A Delsarte–Yudin test of an eigenspace embedding of the point graph of a generalized hexagon of order (4, 1) with all antipodes as a ground state of 1/r⁴ on S¹⁹

N = 210 classical particles lie on the unit sphere in ℝ²⁰, and r is the chord between two. The energy E sums 1/r⁴ over all 21945 pairs, and E₀ is its minimum. The candidate is the vertices of the point graph of a generalized hexagon of order (4, 1), which is distance-regular with intersection array {8, 4, 4; 1, 1, 2}, projected on the eigenspace 1 of its adjacency matrix and normalized, together with their negatives.

Bounds are rounded outwards (lower ones down, upper ones up). Unlike other decimals, differences from a bound (also as percentages) use its printed value.

A vertex has 8, 32, 64 others at graph distances 1, 2, 3. The eigenvalue equation for the inner products t_i at distance i reads 8t₁ = 1, 1 + 3t₁ + 4t₂ = t₁, t₁ + 3t₂ + 4t₃ = t₂, so they are 1/8, −5/16, 1/8. Their squares sum to 21/4 over all vertices, which confirms the dimension 105/(21/4) = 20. The negatives repeat each count with the opposite sign.

With t = x·y = 1 − r²/2, a pair has f(t) = 1/(2 − 2t)². The zonal polynomials of S¹⁹ are P₁ = t, P₂ = (20t² − 1)/19, P₃ = (22t³ − 3t)/19, P₄ = (176t⁴ − 44t² + 1)/133, … Decimals are calculated from unrounded values, and then rounded.
t | partners n | f | P₂ | P₃ | P₄
−1 | 1 | 1/16 | 1 | −1 | 1
−5/16 | 32 | 64/441 | 61/1216 | 545/38912 | −947/77824
−1/8 | 72 | 16/81 | −11/304 | 85/4864 | 13/4864
1/8 | 72 | 16/49 | −11/304 | −85/4864 | 13/4864
5/16 | 32 | 64/121 | 61/1216 | −545/38912 | −947/77824
So E/N = ½ Σ n f = 29.6823. The candidate's structure factors S_k = 1 + Σ n P_k are S₁ = 0, S₂ = 0, S₃ = 0, S₄ = 1953/1216, so it's a 3-design. Any configuration's S_k are sums of squares, and for h = Σ c_k P_k,
2E/N = 210c₀ − h(1) + Σ n (f − h) + Σ_(k≥1) c_k S_k.
A bound needs h ≤ f and c₁, c₂, … ≥ 0.

In an ideal 3-design, the 209 partners would have Σt = −1, Σt² = 19/2, Σt³ = −1. Gauss quadrature puts them at the roots of 378t² + 38t − 17, that is at −0.2682, 0.1677, with weights 82.69, 126.31. Let h touch f nearby. The divided differences of f at −1/4, −1/4, 1/5, 1/5 are
order 0: 4/25, 4/25, 25/64, 25/64
order 1: 32/125, 41/80, 125/128
order 2: 57/100, 33/32
order 3: 41/40
Newton's products expand as
t + 1/4 = 1/4 + P₁
(t + 1/4)² = 9/80 + (1/2) P₁ + (19/20) P₂
(t + 1/4)²(t − 1/5) = 1/400 + (87/880) P₁ + (57/200) P₂ + (19/22) P₃
So h = 4651/16000 + (113051/176000) P₁ + (6669/8000) P₂ + (779/880) P₃. The slack f − h = (1/40)(t + 1/4)²(t − 1/5)²(51 − 41t)/(1 − t)² is nonnegative on [−1, 1). Hence E₀/N ≥ (210c₀ − h(1))/2 = (210 × 4651/16000 − 4243/1600)/2, and
29.196 ≤ E₀/N ≤ 29.683.

These bounds differ by 0.487, which is 29% of the 1.67 saved over random positions. Of the slack, 47.9% comes from t = −1, 3.1% from t = −5/16, 13.6% from t = −1/8, 8.8% from t = 1/8 and 26.6% from t = 5/16. The candidate is not a ground state: numerical descent reaches a verified E/N ≤ 29.350, which is below the candidate's E/N by 0.332, or 68% of the gap. So 29.196 ≤ E₀/N ≤ 29.350.

Lower degrees give 25.8 (degree 1, contacts at −0.005) and 27.4 (degree 2, contacts at −1, 0.041).